Weighted clusters for the spin-1 bilinear-biquadratic model on the bilayer triangular lattice, J = (1, 1), b = −0.5

Spins 1 sit on the infinite bilayer triangular lattice. Its 2D cell has two sites (A1, A2), and A1(1,0) is A1 shifted by (1,0) cells. Each cell's seven bonds form two symmetry classes:
class 1, J₁ = 1: A1–A1(1,0), A1–A1(0,1), A1–A1(1,−1), A2–A2(1,0), A2–A2(0,1), A2–A2(1,−1) (in a layer, making separate nets)
class 2, J₂ = 1: A1–A2 (rungs, making dimers)
H = Σ J [Sᵢ·Sⱼ + b (Sᵢ·Sⱼ)²] counts each bond once, with b = −0.5 and ħ = 1. Bound the ground-state energy per site, e.

Bounds are rounded outwards (lower ones down, upper ones up), and a tiny safety margin can shift even round values. Gaps and percentages come from the printed numbers.

Let c₁, c₂ be the means of ⟨S·S⟩ over each class and q₁, q₂ those of ⟨(S·S)²⟩ over each class. Then e = 3c₁ + 0.5 c₂ − 1.5 q₁ − 0.25 q₂. One bond has S·S = −2, −1, 1 at total spin 0, 1, 2, with levels −4, −1.5, 0.5. Term by term, e ≥ −(7/2) × 4 = −14.0000.

Any state bounds e from above. These repeat a unit along the given cell vectors, perhaps with commuting or disjoint gates on top, so that interval arithmetic can evaluate them on the infinite lattice.
optimized unit | repeated by | e ≤
six unentangled spins | (1,1) (1,−2) | −4.8852
one 10-site and one 8-site cluster | (4,−5) (1,1) | −5.2001
one 10-site and one 8-site cluster joined by six 3-site gates | (4,−5) (1,1) | −5.3078

For Anderson's cluster bound, spread one cell's total couplings, 6 for c₁, 1 for c₂, −3 for q₁ and −0.5 for q₂, over the matching terms in a cluster, to make an operator W. Averaged over its symmetry copies, ⟨W⟩ = 2e in the ground state, so e ≥ λ/2 for its lowest eigenvalue λ. The weights can be tuned, and other terms added with weights that cancel over equivalent places, since neither changes that average. These are six of 30 clusters tried with tuned weights, each the best trade-off of bound and simplicity in its size range, except III, picked as a weaker contrast:
I, a class-1 triangle with one of its twelve neighbours: A1, A1(1,0), A1(0,1), A2(1,0)
II, a class-1 bond with three of its ten neighbours: A1, A1(1,0), A2, A1(0,1), A1(1,−1)
III, a class-1 triangle with three of its twelve neighbours: A1, A1(1,0), A1(0,1), A2, A2(1,0), A2(0,1)
IV, A1 with six of its seven neighbours: A1, A1(−1,0), A1(0,−1), A1(−1,1), A1(0,1), A1(1,−1), A2
V, A1 with its seven neighbours: A1, A2, A1(1,0), A1(−1,0), A1(0,1), A1(0,−1), A1(1,−1), A1(−1,1)
VI, A1 with its seven neighbours and two further sites: A1, A1(−1,0), A1(0,−1), A1(−1,1), A1(1,0), A1(0,1), A1(1,−1), A2, A2(0,−1), A2(−1,1)

The table has certified lower bounds on e, with the number of free weights in brackets. The gap is from a row's best bound to the best trial state's energy, relative to 2.9745, that state's depth below the infinite-temperature energy −7/3.
cluster | sites | bonds by class | equal weights | tuned weights | added pair terms | added four-site terms | gap | seconds
I | 4 | 3+1 | −7.5448 | −7.0001 (2) | none free | none free | 57% | <0.1
II | 5 | 5+1 | −7.5583 | −6.5490 (4) | −6.5377 (6) | −6.5181 (7) | 41% | 0.1
III | 6 | 6+3 | −6.8600 | none free | none free | none free | 52% | <0.1
IV | 7 | 9+1 | −7.1734 | −5.9921 (8) | −5.9846 (16) | −5.9353 (47) | 21% | 1
V | 8 | 12+1 | −7.1845 | −5.8390 (2) | none free | none free | 18% | 0.3
VI | 10 | 14+3 | −6.7913 | −5.8062 (16) | −5.7797 (40) | not run | 16% | 44
On VI, tuned weights close 66% of the gap from −6.7913 and added pair terms 1.8%. The 5 sites of II beat the 6 of III by 0.3419.

Number the sites of V from 1 to 8. Each row's terms share its weight evenly.
for | terms | equal weight | mean in a ground state of that W | tuned weight
c₁ | 1–3, 1–4, 1–5, 1–6, 1–7, 1–8 | 3 | −0.011 | 4
c₁ | 3–5, 3–7, 4–6, 4–8, 5–8, 6–7 | 3 | −1.374 | 2
c₂ | 1–2 | 1 | −1.936 | 1
q₁ | 1–3, 1–4, 1–5, 1–6, 1–7, 1–8 | −1.5 | 1.471 | −3
q₁ | 3–5, 3–7, 4–6, 4–8, 5–8, 6–7 | −1.5 | 2.736 | 0
q₂ | 1–2 | −0.5 | 3.936 | −0.5
Equal weights let c₁ be −1.374 on 3–5 but −0.011 on the equivalent 1–3. Tuning gives these two terms the weights 0.33 and 0.67, and both means become −0.559 in a mixture of the tuned W's lowest states. For total Sᶻ = 0, 1, 2, 3, 4, W's lowest levels are −11.6832, −11.6832, −11.6832, −11.6785, −11.6785, and no other sector goes below the least of them. With these rounded weights, interval Cholesky factorization proves W ≥ −11.6833, so e ≥ −5.8417. The table's −5.8390 comes from a separate certificate, with the weights tuned to seven decimals.

The best lower bound is the table's entry for VI with added pair terms, whose certificate isn't printed. So −5.7797 ≤ e ≤ −5.3078, which is 0.4226 to 0.8945 below the unentangled state's −4.8852.
uncertified mean | optimum of cluster VI | best trial state | difference × coefficient in e
c₁ | −0.5512 | −0.5037 | 0.1425
c₂ | −1.2275 | −1.2654 | −0.0190
q₁ | 1.9160 | 1.7017 | 0.3215
q₂ | 2.5530 | 2.4461 | 0.0267
The last column adds up to 0.4717, which differs from cluster VI's gap of 0.4719 owing to rounding.

Retuning cluster V, without added terms, at other values of b gives these bounds, beside its uncertified means:
b | e ≥ | c₁ | c₂ | q₁ | q₂
−1.1 | −10.2283 | −0.49 | −0.97 | 2.10 | 2.46
−0.9 | −8.7339 | −0.51 | −1.07 | 2.05 | 2.51
−0.7 | −7.2669 | −0.53 | −1.19 | 1.99 | 2.57
−0.3 | −4.4705 | −0.59 | −1.40 | 1.78 | 2.62
−0.1 | −3.1806 | −0.62 | −1.38 | 1.67 | 2.50
0.3 | −0.8630 | −0.64 | −1.08 | 1.45 | 2.01
Used as a trial state at another b, the original ground state has energy e + (3q₁ + 0.5 q₂)(b + 0.5), which can't be below that row's bound. Since e ≤ −5.3078, b = 0.3 gives 3q₁ + 0.5 q₂ ≥ (−0.8630 + 5.3078)/0.8 ≥ 5.556 and b = −1.1 gives 3q₁ + 0.5 q₂ ≤ (−10.2283 + 5.3078)/(−0.6) ≤ 8.201.